Bounds from concavity in the extended Hubbard model on the sawtooth chain at n = 2/3

Spin-½ electrons move on an infinite one-dimensional lattice with sites A and B in each cell. Each cell's bonds, with the far end's cell offset in brackets, are of two types:
  α (base): A–A(1), with t = 1
  β (teeth): A–B, B–A(1), with t = 1.5
Coordination numbers are 4 for A, and 2 for B.

  H = Σ_bonds [−t T_ij + V n_i n_j] + Σ_sites U d_i,

with T_ij = Σ_σ (c†_iσ c_jσ + h.c.), n_i = n_i↑ + n_i↓ and d_i = n_i↑ n_i↓. Here V = 0.5 and U = 3. There are n = 2/3 electrons per site, or 4/3 per cell, and e is the ground-state energy per site. What do energy bounds at other values of U prove about w = ⟨∂H/∂U⟩ per site, in any ground state at U = 3?

Bounds on e and w are rounded outwards (lower ones down, upper ones up). Gaps come from the printed numbers.

Here w = 0.5⟨d_i on A⟩ + 0.5⟨d_i on B⟩, averaged over equivalent terms. The ground state at U = 3 is a trial state at any other U, so e(U) ≤ e(3) + (U − 3)w. A lower bound at a larger U therefore limits w from below, and one at a smaller U from above.

Lower bounds come from Anderson's argument. In a symmetry-averaged state equivalent terms have equal means, so one cell of H − μ Σ n_i has the same mean as any cluster operator h with the same total coefficient for each type of term. That mean is at least the lowest level of h over all particle numbers. The coefficients are optimized on the sites A0 B0 A1 B1, and then on A0 B0 A1 B1 A2 B2 A3, there with T_ij and S_i·S_j allowed on further pairs (S_i the spin at i), in 1 s a point. Sites are named by position, so B1 is site B of cell 1. Upper bounds are from matrix-product states of bond dimension up to 56. The gap between the two is given relative to the energy that the upper bound gains over uncorrelated sites, filled at random so as to minimize just the on-site terms.

At U = 3, with sites numbered from 1 as listed, the coefficients on four sites, at μ = 1.06, round to
  h = −T_13 − 0.24 T_12 − 1.06 T_23 − 1.7 T_34 + 0.25 d_1 + 2.75 d_3 + 2.08 d_2 + 0.92 d_4 + 0.5 n_1 n_3 + 0.27 n_1 n_2 + 0.88 n_2 n_3 − 0.15 n_3 n_4 − 0.79 n_1 − 0.27 n_3 − 1.48 n_2 + 0.42 n_4.
With 0, 1, 2, … electrons the lowest levels are about 0.00, −2.78, −4.735, −4.741, −4.60, −4.15, −2.69, 1.72, 7.76. The proved minimum gives e ≥ [−4.7407 + 1.06 × 4/3]/2 ≥ −1.664. A separate certificate, not shown, has less rounded coefficients, and its own minimum over all particle numbers gives −1.661.

At U = 6, the coefficients on four sites, at μ = 1.38, round to
  h = −T_13 − 0.16 T_12 − 1.09 T_23 − 1.75 T_34 + 0.89 d_1 + 5.11 d_3 + 3.37 d_2 + 2.63 d_4 + 0.5 n_1 n_3 + 0.54 n_1 n_2 + 0.91 n_2 n_3 − 0.45 n_3 n_4 − 0.98 n_1 − 0.4 n_3 − 1.71 n_2 + 0.33 n_4.
The levels are about 0.00, −2.95, −4.795, −4.800, −4.42, −3.22, −0.40, 4.77, 12.48. The proved minimum gives e ≥ [−4.8000 + 1.38 × 4/3]/2 = −1.480. A separate certificate with less rounded coefficients gives −1.478.

The table's other lower bounds, including all those on 7 sites, come from separate certificates that are not shown. Unless stated otherwise, what follows uses the better lower bound in each row.
U | lower bound, 4 sites | lower bound, 7 sites | upper bound | uncorrelated sites | gap
0 | −1.942 | −1.792 | – | – | –
0.75 | −1.857 | −1.708 | – | – | –
1.5 | −1.785 | −1.631 | −1.560 | 0.333 | 3.8%
2.25 | −1.720 | −1.563 | – | – | –
3 | −1.661 | −1.501 | −1.430 | 0.333 | 4.0%
4.5 | −1.560 | −1.397 | – | – | –
6 | −1.478 | −1.313 | −1.244 | 0.333 | 4.4%
9 | −1.356 | −1.190 | – | – | –
12 | −1.273 | −1.107 | – | – | –

The chords from U = 3 are:
  to 0: w ≤ (−1.430 + 1.792)/3 ≤ 0.121
  to 0.75: w ≤ (−1.430 + 1.708)/2.25 ≤ 0.124
  to 1.5: w ≤ (−1.430 + 1.631)/1.5 ≤ 0.134
  to 2.25: w ≤ (−1.430 + 1.563)/0.75 ≤ 0.178
  to 4.5: w ≥ (−1.397 + 1.430)/1.5 ≥ 0.022
  to 6: w ≥ (−1.313 + 1.430)/3 ≥ 0.039
  to 9: w ≥ (−1.190 + 1.430)/6 ≥ 0.040
  to 12: w ≥ (−1.107 + 1.430)/9 ≥ 0.035
So 0.040 ≤ w ≤ 0.121, from U = 9 and 0. The trial state has 0.077 (uncertified). With four sites the range is 0.017 to 0.171. The short chord to 4.5 is not the best, and over so small a step the gap 0.071 amounts to 0.047 in w.

At U = 1.5 the best chords go to 6 and 0: w ≥ (−1.313 + 1.560)/4.5 ≥ 0.054 and w ≤ (−1.560 + 1.792)/1.5 ≤ 0.155, against 0.096 in the trial state.
At U = 6 the best chords go to 12 and 2.25: w ≥ (−1.107 + 1.244)/6 ≥ 0.022 and w ≤ (−1.244 + 1.563)/3.75 ≤ 0.086, against 0.049 in the trial state.
These two ranges overlap, so they do not prove that w changes at all. Concavity also fills in the table: e(3.75) is at least the average of −1.501 and −1.397, so at least −1.449, and at most −1.430 + 0.75 × (0.121) ≤ −1.339.